A moment bootstrap for the Hubbard model on a two-dimensional net with hexagons and two sites per cell at n = 3/4

Spin-½ electrons move on an infinite two-dimensional lattice with sites A and B in each cell. Each cell's bonds, with the far end's cell offset in brackets, are of two types:
  α: A–B, B–A(1,0)
  β: A–A(1,1)
Coordination numbers are 4 for A, and 2 for B.

  H = −Σ_bonds t T_ij + Σ_sites U d_i,

with T_ij = Σ_σ (c†_iσ c_jσ + h.c.), n_i = n_i↑ + n_i↓ and d_i = n_i↑ n_i↓. Here t = 1 and U = 12. There are n = 3/4 electrons per site, or 3/2 per cell, and e is the ground-state energy per site. Which families of operators raise the lower bound on e most?

Bounds on e are rounded outwards (lower ones down, upper ones up). Gaps and percentages come from the rounded bounds.

For any operators O_a, the matrix ⟨O_a† O_b⟩ is positive semidefinite. The expectation values (moments) of a ground state averaged over the symmetries of H obey this. So the least energy of all symmetric moments that do, and that have the given density, is a lower bound, which a sum of squares certifies. Sites are named by position, so B10 is site B of cell (1,0). The equations of motion
  [c↑(A11), H] = −[c↑(A00) + c↑(B01) + c↑(B11) + c↑(A22)] + 12 n↓(A11) c↑(A11),
  [c↑(B00), H] = −[c↑(A00) + c↑(A10)] + 12 n↓(B00) c↑(B00)
suggest which O to try.

Positive density matrices on single bonds, kept throughout, give e ≥ −1.4087. At that optimum the amplitudes g = ⟨c†_i↑ c_j↑⟩ around site A have Σg² = 2 × 0.298² + 2 × 0.337² ≈ 0.405, above Pauli's limit ⟨n↑⟩(1 − ⟨n↑⟩) = 0.395 × 0.605 ≈ 0.239. Operators are taken from windows: those of radius 0 to 2, counted in bonds, around the sites A00 A11 hold 2, 8 and 18 sites. Taking as O every c_i and c†_i in the largest window gives −1.2503. That optimum has Σg² = 2 × 0.231² + 2 × 0.237² ≈ 0.219. The site is empty, spin up, spin down or doubly occupied with probabilities 0.2273, 0.37845, 0.37845 and 0.0158, for which Cauchy–Schwarz allows 0.37845(√0.2273 + √0.0158)² ≈ 0.137, so no state has these moments. Adding b_iσ = (2n_i,−σ − 1)c_iσ gives −0.9620. With windows of radius 0, 1 and 2 this bound is −1.4087, −1.0154 and −0.9620.

Upper bounds come from trial states. Uncorrelated sites, filled at random so as to minimize just the on-site terms, have energy 0. A Hartree–Fock state in a doubled cell (local spins up to 0.48, a net spin of 0.13 per site, densities that differ by up to 0.22 on equivalent sites) gives e ≤ −0.5749. Separate strips holding 11/12 of the bonds, in matrix-product states of bond dimension 120, give e ≤ −0.6756. A gap is the distance from a lower bound to −0.6756, relative to the energy 0.6756 gained over the uncorrelated sites.

Each round now tries every remaining family and keeps the best. One-site operators fill the window of radius 2, and the others that of radius 1, which has 7 bonds. Here a pair i, j is a bond; a triple i, j, k is any three connected sites; l is two bonds from i; ñ_i = n_i − 1; S is the spin. Adjoints and all spin components are included. The 4-site ρ is the density matrix of the sites A00 B00 A11 B11. A ground state also has ⟨[H, O]⟩ = 0, which is tried for number-conserving O of low degree whose equation needs no new moments. Trials above a size limit were skipped. Each entry is the rise of the rounded lower bound, in percent of the distance 0.2864 from −0.9620 to the upper bound, and 0 stands for anything under 0.05.
family | new moments at first | round 1 | round 2 | round 3 | round 4 | round 5 | round 6
{n_i, n_i², S_i, c†_i c_j} | 188 | 0.2 | 0 | 0 | 0.2 | 0.1 | 0
{c_i c_i, c_i c_j} | 58 | 0 | 0 | 0 | 0 | 0 | 0
ñ_i c_j | 105 | 10.2 | 1.6 | 1.5 | kept | kept | kept
S_i c_j | 118 | 17.9 | kept | kept | kept | kept | kept
c†_i c_j c_j | 104 | 1.6 | 0.7 | 0.8 | 2.8 | kept | kept
S_i S_j | 18 | 0 | 0 | 0 | 0 | 0 | 0
{c†_i b_j, b†_i b_j} | 145 | 2.8 | 0.2 | 0.2 | 0.6 | 0.2 | 0.2
c†_i c_j c_k | 767 | 2.3 | 3.5 | not tried | not tried | not tried | not tried
ñ_i c_l | 190 | 0.2 | 0.2 | 0.3 | 1.7 | 1.3 | kept
S_i c_l | 236 | 3.3 | 3.6 | kept | kept | kept | kept
4-site ρ | 483 | 4.8 | 1.8 | 1.5 | 1.3 | 1.0 | 0.8
⟨[H, O]⟩ = 0 | 0 | 1.4 | 0.1 | 0.1 | 0.1 | 0.5 | 0.7
Once ñ_i c_j is in, the gain from c†_i c_j c_j grows from 0.8% to 2.8%. Once ñ_i c_j is in, the gain from ñ_i c_l grows from 0.3% to 1.7%. Most of what ñ_i c_j offered in round 1 is also supplied by S_i c_j.

In the ladder each row adds to those above it. The last columns are some uncertified means at one optimum. Sums and limits use their unrounded values.
added | moments | largest matrix | seconds for this solve alone | lower bound | gap | d_i on A | T_ij on α | T_ij on β | S_i·S_j on α | S_i·S_j on β | Σg² | its Cauchy–Schwarz limit
bonds only | 22 | 4 | <0.1 | −1.4087 | 109% | 0.058 | 1.192 | 1.349 | −0.318 | −0.348 | 0.405 | 0.194
c_i | 46 | 18 | <0.1 | −1.2503 | 85% | 0.016 | 0.923 | 0.948 | −0.357 | −0.409 | 0.219 | 0.137
b_i | 101 | 36 | <0.1 | −0.9620 | 42% | 0.010 | 0.741 | 0.674 | −0.353 | −0.272 | 0.125 | 0.147
S_i c_j | 219 | 50 | 0.1 | −0.9106 | 35% | 0.017 | 0.761 | 0.590 | −0.141 | −0.086 | 0.116 | 0.161
S_i c_l | 502 | 74 | 0.7 | −0.9004 | 33% | 0.016 | 0.754 | 0.572 | −0.128 | −0.066 | 0.112 | 0.158
ñ_i c_j | 662 | 88 | 1 | −0.8960 | 33% | 0.016 | 0.752 | 0.575 | −0.137 | −0.069 | 0.112 | 0.159
c†_i c_j c_j | 839 | 102 | 1 | −0.8880 | 31% | 0.017 | 0.743 | 0.588 | −0.150 | −0.072 | 0.112 | 0.160
ñ_i c_l | 1164 | 126 | 3 | −0.8843 | 31% | 0.017 | 0.740 | 0.589 | −0.149 | −0.072 | 0.112 | 0.160
4-site ρ | 1545 | 126 | 4 | −0.8821 | 31% | 0.017 | 0.740 | 0.587 | −0.151 | −0.073 | 0.112 | 0.160
A spin with four neighbours has Σ_j S_i·S_j ≥ −1.5. In the row 'b_i', site A holds a spin with probability 0.681, which allows −1.022, yet the sum is −1.250. The later rows respect this to 0.01 at that site.

From the bound −0.8821 after round 6, leaving out c_i costs 0.0811; b_i costs 0.0706; S_i c_j costs 0.0230; S_i c_l costs 0.0112; ñ_i c_j costs 0.0084; c†_i c_j c_j costs 0.0062; ñ_i c_l costs 0.0031; 4-site ρ costs 0.0022.

The gap 0.2065 of the best bound splits among the terms of H by the difference of their uncertified means:
term | coefficient per site | mean in the bound | in the best trial state | part of the gap
d_i on A | 6 | 0.01731 | 0.01386 | −0.021
d_i on B | 6 | 0.00803 | 0.00648 | −0.009
T_ij on α bonds | −1 | 0.74044 | 0.56164 | 0.179
T_ij on β bonds | −0.5 | 0.58722 | 0.47207 | 0.058

Result: −0.8821 ≤ e ≤ −0.6756, a gap of 31%. The best mean-field energy found, −0.5749, is too high by 0.1007 to 0.3072.